Anticommutation bounds for the Kitaev–Ising model on a trivalent cage of 1 triangle, 3 quadrilaterals, 3 pentagons and 1 hexagon

With Pauli matrices X, Y, Z on 12 sites, H is the sum of
ZᵢZⱼ + 4XᵢXⱼ on i–j = 1–7, 2–3, 4–10, 5–6, 8–9, 11–12
ZᵢZⱼ + 4YᵢYⱼ on i–j = 1–3, 2–9, 4–5, 6–7, 8–12, 10–11
5ZᵢZⱼ on i–j = 1–2, 3–4, 5–11, 6–12, 7–8, 9–10
Bound its lowest eigenvalue E₀.

Bounds, including those on the stars' eigenvalues, are rounded outwards (lower ones down, upper ones up). Percentages come from the printed bounds.

The 30 terms alone give E₀ ≥ −12×1 − 12×4 − 6×5 = −90. If strings P anticommute in pairs, (Σ cP)² = Σ c². Split H into such groups, and add up their minima:
  4X₁X₇ + 5Z₇Z₈ ≥ −√41
  4X₂X₃ + 4Y₁Y₃ + 5Z₁Z₂ ≥ −√57
  4X₄X₁₀ + 4Y₄Y₅ + 5Z₃Z₄ ≥ −√57
  4X₅X₆ + 4Y₆Y₇ + 5Z₆Z₁₂ ≥ −√57
  Z₈Z₉ + 4Y₈Y₁₂ ≥ −√17
  4X₈X₉ + 4Y₂Y₉ + 5Z₉Z₁₀ ≥ −√57
  4X₁₁X₁₂ + 4Y₁₀Y₁₁ + 5Z₅Z₁₁ ≥ −√57
  the 11 terms left, one by one, ≥ −11
So E₀ ≥ −11×1 − √41 − 5×√57 − √17 ≥ −59.276.

Halving some terms between two groups does better:
  2X₁X₇ + 2Y₁Y₃ + 2.5Z₁Z₂ ≥ −√14.25
  2X₁X₇ + 2Y₆Y₇ + 2.5Z₇Z₈ ≥ −√14.25
  2X₂X₃ + 2Y₁Y₃ + 2.5Z₃Z₄ ≥ −√14.25
  2X₂X₃ + 2Y₂Y₉ + 2.5Z₁Z₂ ≥ −√14.25
  2X₄X₁₀ + 2Y₄Y₅ + 2.5Z₃Z₄ ≥ −√14.25
  2X₄X₁₀ + 2Y₁₀Y₁₁ + 2.5Z₉Z₁₀ ≥ −√14.25
  2X₅X₆ + 2Y₄Y₅ + 2.5Z₅Z₁₁ ≥ −√14.25
  2X₅X₆ + 2Y₆Y₇ + 2.5Z₆Z₁₂ ≥ −√14.25
  2X₈X₉ + 2Y₂Y₉ + 2.5Z₉Z₁₀ ≥ −√14.25
  2X₈X₉ + 2Y₈Y₁₂ + 2.5Z₇Z₈ ≥ −√14.25
  2X₁₁X₁₂ + 2Y₈Y₁₂ + 2.5Z₆Z₁₂ ≥ −√14.25
  2X₁₁X₁₂ + 2Y₁₀Y₁₁ + 2.5Z₅Z₁₁ ≥ −√14.25
  the 12 terms left, one by one, ≥ −12
So E₀ ≥ −12×1 − 12×√14.25 ≥ −57.300.

Or split H into stars, each with half of each of one site's bonds. Their lowest eigenvalues are at least −4.624 for {1…12}, so E₀ ≥ −55.488.

From above, take a stabilizer state with Z₁Z₇ = Z₄Z₁₀ = Z₅Z₆ = Z₁₁Z₁₂ = Z₁Z₃ = Z₂Z₉ = Z₄Z₅ = Z₆Z₇ = Z₈Z₁₂ = Z₁₀Z₁₁ = Z₁Z₂ = −1. Then Z₃Z₄ = Z₁Z₇·Z₅Z₆·Z₁Z₃·Z₄Z₅·Z₆Z₇ = −1, Z₅Z₁₁ = Z₄Z₁₀·Z₄Z₅·Z₁₀Z₁₁ = −1, Z₆Z₁₂ = Z₄Z₁₀·Z₅Z₆·Z₁₁Z₁₂·Z₄Z₅·Z₁₀Z₁₁ = −1, Z₇Z₈ = Z₄Z₁₀·Z₅Z₆·Z₁₁Z₁₂·Z₄Z₅·Z₆Z₇·Z₈Z₁₂·Z₁₀Z₁₁ = −1, Z₉Z₁₀ = Z₁Z₇·Z₄Z₁₀·Z₅Z₆·Z₂Z₉·Z₄Z₅·Z₆Z₇·Z₁Z₂ = −1, Z₂Z₃ = Z₁Z₃·Z₁Z₂ = +1 (frustrated) and Z₈Z₉ = Z₁Z₇·Z₄Z₁₀·Z₅Z₆·Z₁₁Z₁₂·Z₂Z₉·Z₄Z₅·Z₆Z₇·Z₈Z₁₂·Z₁₀Z₁₁·Z₁Z₂ = +1 (frustrated). The other 12 terms average 0, as each anticommutes with one of these (X₁X₇ with Z₁Z₃, X₂X₃ with Z₁Z₃, X₄X₁₀ with Z₄Z₅, X₅X₆ with Z₄Z₅, X₈X₉ with Z₂Z₉, X₁₁X₁₂ with Z₈Z₁₂, Y₁Y₃ with Z₁Z₇, Y₂Y₉ with Z₁Z₂, …). So E₀ ≤ −6×5 − 10×1 + 2×1 = −38.

A Lanczos vector on 4096 states certifies E₀ ≤ −47.36565. Relative to that upper bound, the groups are 21% off, the stars 17% and the stabilizer state 20%. A moment bound minimizes ⟨H⟩ requiring only ⟨O†O⟩ ≥ 0, for O in the span of 1 and:
  the 36 single Paulis (198 moments after symmetry): E₀ ≥ −86.011, 82% off
  the 30 terms, knowing only which anticommute (Lovász): E₀ ≥ −55.611, 17% off
  the terms, with their true products (393 moments, 0.1 s): E₀ ≥ −54.077, 14% off
  + all strings on a site or bond (2592 moments, 5 s): E₀ ≥ −50.103, 5.8% off
  + products of touching terms (4735 moments, 27 s): E₀ ≥ −48.065, 1.5% off

Uncertified means of each type of term:
term | Lovász | last relaxation | a ground state
ZZ on 1–7, 2–3, 4–10, … | −0.870 | −0.331 | −0.285
XX | −0.493 | −0.416 | −0.366
ZZ on 1–3, 2–9, 4–5, … | −0.870 | −0.721 | −0.801
YY | −0.493 | −0.477 | −0.462
ZZ on 1–2, 3–4, 5–11, … | −0.717 | −0.677 | −0.700